Combining N-representability conditions on a budget: 6 electrons in 7 orbitals of the molecule C=C(C)C=BC

The molecule C₅H₉B (SMILES C=C(C)C=BC, with its heavy atoms numbered from the left). Its heavy atoms lie in the xy plane. Bond lengths in Å: C4–B 1.39; B–C6 1.54; C4–H12 1.09. We keep 6 electrons in 7 localized RHF/6-31G orbitals, and freeze the other 38. Filled in the mean field: 1 = σ(B–C6), 2 = σ(C4–H12), 3 = πz(C4–B). Empty: 4 = p(B), 5 = πz*(C4–B), 6 = σ*(B–C6), 7 = σ*(C4–H12).

H = Σ h_pq E_pq + ½ Σ (pq|rs)(E_pq E_rs − δ_qr E_ps), where E_pq = a_p†a_q + b_p†b_q, and a and b annihilate up and down electrons. Our bounds are for this finite model, defined by these rounded integrals, with h_pq = h_qp, (pq|rs) = (qp|rs) = (rs|pq) and all others zero. Repulsion integrals under 5 were replaced by their mean field. All energies are in millihartree.
h11 = −2330, h22 = −2479, h33 = −2077, h44 = −1839, h55 = −1813, h66 = −1387, h77 = −1599, h12 = 6, h14 = 17, h16 = −123, h24 = −30, h27 = −189, h35 = −82, h46 = 19, h47 = 46, h67 = 2
(11|11) = 656, (11|22) = 205, (11|33) = 282, (11|44) = 428, (11|55) = 365, (11|66) = 603, (11|77) = 201, (22|22) = 664, (22|33) = 390, (22|44) = 284, (22|55) = 356, (22|66) = 211, (22|77) = 633, (33|33) = 428, (33|44) = 344, (33|55) = 410, (33|66) = 289, (33|77) = 391, (44|44) = 491, (44|55) = 397, (44|66) = 431, (44|77) = 279, (55|55) = 440, (55|66) = 369, (55|77) = 358, (66|66) = 597, (66|77) = 208, (77|77) = 651
(13|13) = 10, (14|14) = 34, (15|15) = 24, (16|16) = 134, (23|23) = 22, (24|24) = 20, (25|25) = 17, (27|27) = 157, (34|34) = 9, (35|35) = 110, (36|36) = 9, (37|37) = 15, (45|45) = 17, (46|46) = 38, (47|47) = 7, (56|56) = 28, (57|57) = 14
(11|12) = 5, (11|16) = −33, (11|24) = −30, (11|26) = −5, (11|27) = 23, (11|35) = −89, (11|47) = 5, (22|12) = −5, (22|14) = −8, (22|16) = 32, (22|24) = 70, (22|26) = 10, (22|35) = 106, (22|46) = −5, (22|47) = 7, (33|16) = 51, (33|24) = 9, (33|27) = 80, (33|35) = 52, (33|47) = 13, (44|16) = 77, (44|24) = −31, (44|27) = 39, (44|35) = −63, (55|16) = 64, (55|27) = 75, (55|47) = 13, (66|16) = −35, (66|24) = −30, (66|27) = 26, (66|35) = −86, (77|14) = −7, (77|16) = 31, (77|24) = 66, (77|26) = 10, (77|27) = −8, (77|35) = 111, (77|47) = 7
(13|15) = −15, (13|36) = 9, (13|56) = −16, (14|46) = 34, (15|36) = −14, (15|56) = 25, (16|24) = −7, (16|27) = 7, (16|35) = −21, (23|25) = 18, (23|37) = 15, (23|45) = 5, (23|57) = 15, (24|35) = 30, (25|37) = 14, (25|57) = 14, (27|35) = 38, (27|47) = 28, (34|45) = −11, (35|47) = 10, (36|56) = −15, (37|57) = 14

What is the best lower bound on the energy E of the lowest singlet that we can find, if the conditions that we add to P, Q and G may cost 1500 in all? The variational 2-RDM (two-electron reduced density matrix) lower bound, or bootstrap, is a semidefinite program. Its unknowns are the one- and two-body moments (expectation values), and it minimizes ⟨H⟩ under conditions that the true state meets. The moments that it finds, the minimizer, need not be those of any state. They can be taken real, and averaged over spin rotations and the changes of orbitals' signs that leave H unchanged. We start with the sum rules ⟨N⟩ = 6, ⟨E_pq N⟩ = 6⟨E_pq⟩ and ⟨S²⟩ = 0, and with ⟨O†O⟩ ≥ 0 for every O that removes two electrons (the P condition), adds two (Q) or moves one (G).

For orbital 1, say, n1 = E11, m1 = 2 − n1, S1 is its spin, and z1 and s1 project on zero and single occupation. A configuration lists the number of electrons in each orbital. The upper bound comes from a truncated configuration-interaction (CI) trial state, here CISD (up to two electrons moved from 2220000), at −8626.550. Its main configurations, with their weights rounded down, are 2220000 96.2%, 2200200 1.9%, 2020002 0.73%, 0220020 0.45%, 2111100 0.17%, 2110101 0.17%. We build several such states with the help of full CI, which is affordable here, and pick one with a small error. Full CI also guides the search, by showing how much is left to gain. Numbers are computed in floating point unless they are called proved. Proved bounds are rounded outwards. Unproved energies and gains can be off by 1 in their last digit, as we round them so that they add up. Working uses the printed numbers, an expectation value given without working uses the unrounded moments, and a 0 may be a small number rounded.

P, Q and G give −8633.029, which leaves a gap of 6.479. We show a few of the moments, rounded, in units of 10⁻⁴. We mostly pick ones that differ a lot from the trial state's, or that a test below depends on.
moment | meaning | trial state | minimizer
z1 | σ(B–C6) empty | 52 | 75
m1m2 | holes in σ(B–C6) times holes in σ(C4–H12) | 1 | 151
m3n7 | holes in πz(C4–B) times electrons in σ*(C4–H12) | 19 | 189
S1·S3 | spin correlation of σ(B–C6) and πz(C4–B) | −7 | −16
S1·S5 | spin correlation of σ(B–C6) and πz*(C4–B) | 0 | 13
E72² | a pair from σ(C4–H12) to σ*(C4–H12) | −1679 | −1854
E42E53 | electrons from σ(C4–H12) to p(B) and from πz(C4–B) to πz*(C4–B) | −821 | −1295
Against the trial state, the minimizer changes the terms of H that move no electrons by +8.90. Among the others, it saves most on moving two electrons from σ(C4–H12) and πz(C4–B) to p(B) and πz*(C4–B) (−2.84), then a pair from σ(C4–H12) to σ*(C4–H12) (−2.76), then a pair from πz(C4–B) to πz*(C4–B) (−2.51).
With K = n4 + n5 + n6 + n7 electrons excited, ⟨K(K − 1)⟩/⟨K⟩ would be 1 for double excitations alone. It is 0.99 in the trial state and 1.82 in the minimizer, whose excitations come in larger bunches.

Erdahl's T1 condition is ⟨O†O + OO†⟩ ≥ 0 for any sum O of products of three annihilators. The three-body terms cancel. T2 is like T1, but for products of a creator followed by two annihilators. The negative eigenvalues of the whole T1 matrix, over spin orbitals, add up to −941 in those units, with most weight on products of the orbitals 237 (23%), 156 (11%), 167 (6%) and 234 (5%). Those of T2 add up to −5477, led by 5†27 (4%), 7†24 (4%), 3†16 (4%) and 5†35 (3%).

To find the numbered tests, we scan thousands of simple inequalities at the minimizer, and pick a few that it breaks, favouring short ones with a large estimated gain.

(1) An odd number of electrons in πz(C4–B) leaves a net spin. With Y = m3 − 1 and T = 2 S1 + S3, Y + 2Tz is odd, so its square is at least 1, and averaging over rotations gives 3Y² + 4T² ≥ 3.
⟨Y²⟩ = ⟨1 − m3 + 2 z3⟩ = 10000 − 560 + 2(236) = 9912
⟨T²⟩ = ⟨3 s1 + ¾ s3 + 4 S1·S3⟩ = 3(7) + ¾(88) + 4(−16) = 23
⟨3Y² + 4T² − 3⟩ = 3(9912) + 4(23) − 30000 = −172, which is impossible. The trial state gives 11.4.

(2) W = S1·S3 − S1·S5 vanishes unless σ(B–C6) has an unpaired electron. If only orbital 3 has one too, W ≥ −¾, and if only 5 has, W ≥ −¼. If both have, W is 0 in the quartet and ±½√3 in the doublets. So, rounding down, W ≥ −⅞ s1.
⟨⅞ s1 + S1·S3 − S1·S5⟩ = ⅞(7) + (−16) − 13 ≈ −22.9, which is impossible. The trial state gives 2.2.

(3) The spin of σ(B–C6) can't pair fully with πz(C4–B) and p(B) at once. They have spin j ≤ 1, and its product with a spin ½ is at least −(j + 1)/2. So S1·(S3 + S4) ≥ −s1.
⟨s1 + S1·S3 + S1·S4⟩ = 7 + (−16) + (−3) = −12, which is impossible. The trial state gives 3.2.

(4) The spin of πz*(C4–B) can couple to σ(B–C6) only while that holds one electron, and S1·S5 is −¾ in a singlet and ¼ in a triplet. So S1·S5 ≤ ¼ s1.
⟨¼ s1 − S1·S5⟩ = ¼(7) − 13 = −11.25, which is impossible. The trial state gives 2.8.

Braces limit O to some orbitals. Three sets in braces give the orbitals for each of O's three factors. Doublet or quartet limits O to that spin. We can ask that a few orbitals have a positive reduced density matrix, with only the electron numbers and spins that the other orbitals can complete. Its higher moments are new unknowns, shared with any other condition on those orbitals.
A condition's cost is its number of Lagrange multipliers: one for an equation or inequality, and r(r + 1)/2 for each spin block with r rows, which makes 3724 for P, Q and G. Its least eigenvalue is that of its matrix at the current minimizer, in the moments' units, with a row for each distinct product of operators. Its gain is the rise in the bound when we add it and solve again. A density matrix has a row for each allowed state. Higher moments are chosen to make the least eigenvalue as large as possible, even where kept conditions share them.
These are the candidates, each tried on its own. Some come from the tests. The others are of types drawn at random, with any orbitals picked from many choices for a large estimated gain, at this minimizer or at the one with another candidate added.
condition | cost | least eigenvalue | gain
(a) (1) alone | 1 | – | 0.165
(b) (4) for every choice of orbitals | 42 | – | 0.181
(c) quartet T2 on {1,3,5,6} | 300 | −27 | 1.432
(d) density matrices of {1,3,5}, {1,3,6} and {1,4,6} | 315 | −2.0 | 0.930
(e) T2 on {2,4,7} | 423 | −28 | 0.430
(f) T1 on {5,7}{2,3,4,7}{2,3,4,7} | 451 | −42 | 2.288
(g) T2 on {2,4,5,7}†{2,7}{3,7} | 484 | −26 | 0.809
(h) T1 on {1,3,4,5,6} | 875 | −30 | 1.286

Do the gains add? We try some pairs.
conditions | cost | sum of their gains | gain together
(a) and (e) | 424 | 0.595 | 0.546
(a) and (g) | 485 | 0.974 | 0.896
(a) and (h) | 876 | 1.451 | 1.297
(b) and (d) | 357 | 1.111 | 0.962
(b) and (f) | 493 | 2.469 | 2.340
(c) and (d) | 615 | 2.362 | 1.729
(c) and (f) | 751 | 3.720 | 3.326
(c) and (g) | 784 | 2.241 | 1.972
(d) and (f) | 766 | 3.218 | 3.069
(e) and (g) | 907 | 1.239 | 0.955
(f) and (g) | 935 | 3.097 | 2.288
(g) and (h) | 1359 | 2.095 | 2.031
Of these pairs, (f) and (g) overlap most, by 0.809. No pair gains much more than its parts.

These are all the combinations that fit the budget and leave no room for another candidate.
conditions | cost | sum of their gains | gain together
(a), (b), (c), (d) and (e) | 1081 | 3.138 | 2.069
(a), (b), (c), (d) and (f) | 1109 | 4.996 | 3.845
(a), (b), (c), (d) and (g) | 1142 | 3.517 | 2.282
(a), (b), (c), (e) and (f) | 1217 | 4.496 | 3.356
(a), (b), (c), (e) and (g) | 1250 | 3.017 | 2.105
(a), (b), (c), (f) and (g) | 1278 | 4.875 | 3.326
(a), (b), (c) and (h) | 1218 | 3.064 | 1.773
(a), (b), (d), (e) and (f) | 1232 | 3.994 | 3.090
(a), (b), (d), (e) and (g) | 1265 | 2.515 | 1.726
(a), (b), (d), (f) and (g) | 1293 | 4.373 | 3.071
(a), (b), (d) and (h) | 1233 | 2.562 | 1.437
(a), (b), (e), (f) and (g) | 1401 | 3.873 | 2.395
(a), (b), (e) and (h) | 1341 | 2.062 | 1.868
(a), (b), (f) and (h) | 1369 | 3.920 | 3.510
(a), (b), (g) and (h) | 1402 | 2.441 | 2.055
(a), (c), (d), (e) and (f) | 1490 | 5.245 | 3.879
(a), (c), (d) and (h) | 1491 | 3.813 | 1.833
We keep (a), (c), (d), (e) and (f). Adding up the separate gains would have made the same choice.

The gap is now 2.600. What is still wrong with the minimizer?
moment | meaning | trial state | minimizer
m1m2 | holes in σ(B–C6) times holes in σ(C4–H12) | 1 | 162
m1n7 | holes in σ(B–C6) times electrons in σ*(C4–H12) | 0 | 131
m2n6 | holes in σ(C4–H12) times electrons in σ*(B–C6) | 1 | 127
E53² | a pair from πz(C4–B) to πz*(C4–B) | −2724 | −2861
E72² | a pair from σ(C4–H12) to σ*(C4–H12) | −1679 | −1761
Against the trial state, the minimizer changes the terms of H that move no electrons by +5.73. Among the others, it saves most on moving a pair from πz(C4–B) to πz*(C4–B) (−1.51), then a pair from σ(C4–H12) to σ*(C4–H12) (−1.30), then a pair from σ(B–C6) to σ*(B–C6) (−0.91).
⟨K(K − 1)⟩/⟨K⟩ is 1.49, against 0.99 in the trial state.

The negative eigenvalues of T1 add up to −456, led by 134 (12%), 234 (8%), 235 (6%) and 167 (5%). Those of T2 add up to −2634, led by 2†17 (3%), 6†34 (3%), 4†56 (3%) and 7†26 (3%).

T2′ extends T2 by letting each of its two squares add its own single annihilators, on any of the same orbitals, to O.
Leaving out each addition in turn would lose 0.000, 0.794, 0.523, 0.034 and 1.829. So (1) could now be dropped. For comparison, P, Q and G would leave 2.346 with all of T1 at a cost of 6958, or 1.373 with all of T2′ at a cost of 74781.

For the conditions that we kept, the Lagrange multipliers write H as a constant plus terms with nonnegative expectation values (a sum-of-squares certificate, too long to print). Rounding them and the trial state, checking in exact arithmetic and rounding the result outwards proves −8629.151 ≤ E ≤ −8626.550.
Evaluating the certificate in the trial state shows where the remaining gap is, rounded so as to add up: 0.332 in P, 0.251 in Q, 1.381 in G, 0.068 in quartet T2 on {1,3,5,6}, 0.221 in the density matrices of {1,3,5}, {1,3,6} and {1,4,6}, 0.052 in T2 on {2,4,7} and 0.295 in T1 on {5,7}{2,3,4,7}{2,3,4,7}. The other condition has under 0.001. Full CI gives −8627.869, so 1.319 of the gap is the trial state's own error.